Sums of squares for a spin-½ chain with XIX, XIZ, ZIX, ZZ and X terms

Each site n ∈ ℤ has a spin ½, with Pauli matrices Xₙ, Yₙ, Zₙ, and

H = Σₙ [−XₙXₙ₊₂ + 1.5 (XₙZₙ₊₂ + ZₙXₙ₊₂) − 0.75 ZₙZₙ₊₁ + 2 Xₙ].

Bound the ground-state energy per site, e, by writing H as a constant plus squares.

Bounds are rounded outwards (lower ones down, upper ones up), but values after ≈ are rounded to the nearest. Gaps come from the printed numbers.

Term by term, e ≥ −6.75. Anticommuting terms do better: (−X₁X₃ + 1.5X₁Z₃ − 0.75Z₁Z₂)² = 3.8125 and (1.5Z₁X₃ + 2X₁)² = 6.25, so e ≥ −√3.8125 − 2.5 ≥ −4.453.

A square A†A has a nonnegative mean, and a Pauli string's lies in [−1, 1]. Write ≃ for equality once summed over translates.
A = 6Y₁ − 6iZ₁ − 3iX₂ + 3iZ₂ − iZ₁Z₂ has A†A = 91 + 72X₁ − 6Z₁ + 12Z₂ + 12X₁Z₂ + 36Z₁X₂ − 36Z₁Z₂ ≃ 91 + 72X₁ + 6Z₁ + 12X₁Z₂ + 36Z₁X₂ − 36Z₁Z₂.
B = 6 − iY₁ + 4X₃ − Z₃ − Z₃Z₄ + 2Z₁X₃ + 2Z₃X₅ has B†B = 63 + 16Z₁ + 48X₃ − 12Z₃ + 2Z₄ − 4X₅ − 12Z₃Z₄ − 4Z₄X₅ − 4X₁X₃ + 24Z₁X₃ + 24Z₃X₅ ≃ 63 + 44X₁ + 6Z₁ − 4Z₁X₂ − 12Z₁Z₂ − 4X₁X₃ + 48Z₁X₃.
C = 9 − iY₂ + 3X₃ − 2Z₃ − Z₂Z₃ + 3X₁Z₃ − 3X₃X₅ + 3X₃Z₅ has C†C = 123 − 12X₁ + 4Z₂ + 54X₃ − 36Z₃ − 18X₅ + 18Z₅ − 6X₁Z₂ + 2X₂Z₃ − 18Z₂Z₃ + 54X₁Z₃ − 54X₃X₅ + 54X₃Z₅ ≃ 123 + 24X₁ − 14Z₁ − 4X₁Z₂ − 18Z₁Z₂ − 54X₁X₃ + 108X₁Z₃.
The summand of H is then ≃ (1/288) A†A + (1/32) B†B + (1/72) C†C − 575/144 + (1/24) X₁ − (1/72) Z₁ + (1/72) X₁Z₂ − (1/8) X₁X₃, so e ≥ −575/144 − 1/24 − 1/72 − 1/72 − 1/8 = −67/16 ≈ −4.1875.

Matrix-product states of bond dimension χ give e ≤ −4.017 (χ = 2), −4.05141 (χ = 4) and −4.05146 (χ = 8 to 32). From its unrounded means, the best has ⟨A†A⟩ = 3.3, ⟨B†B⟩ = 1.03 and ⟨C†C⟩ = 2.1. With their weights these contribute 0.011 + 0.032 + 0.029 = 0.072 to its excess of about 0.136 over −67/16, and the leftover strings the rest. The best product state found has −3.97415, which puts the correlation energy at about 0.07731. Gaps to −4.05146 below are fractions of that.

A semidefinite program finds the best squares built from all strings, of limited length, in a window of sites, with leftover terms of H bounded by their size:

most factors | most sites spanned | window | strings | e ≥ | gap | time
1 | 1 | 4 | 13 | −4.297 | 318% | 0.01 s
1 | 1 | 12 | 37 | −4.188 | 177% | 0.03 s
2 | 2 | 4 | 40 | −4.238 | 241% | 0.03 s
2 | 2 | 10 | 112 | −4.128 | 99% | 0.3 s
2 | 3 | 6 | 100 | −4.0592 | 10% | 0.2 s
3 | 3 | 4 | 112 | −4.238 | 241% | 0.1 s
3 | 3 | 6 | 208 | −4.0591 | 9.9% | 3 s
2 | 3 | 10 | 184 | −4.05173 | 0.35% | 3 s

So −4.05173 ≤ e ≤ −4.05146. The lower bound comes from the row (2, 3, 10), by a separate certificate that is not printed.

uncertified mean | best row's optimum | trial state
XₙXₙ₊₂ | 0.663 | 0.664
XₙZₙ₊₂ | −0.501 | −0.501
ZₙXₙ₊₂ | −0.501 | −0.501
ZₙZₙ₊₁ | 0.300 | 0.300
Xₙ | −0.830 | −0.830
Zₙ | 0.526 | 0.526
XₙZₙ₊₁ | −0.423 | −0.423
ZₙXₙ₊₁ | −0.423 | −0.423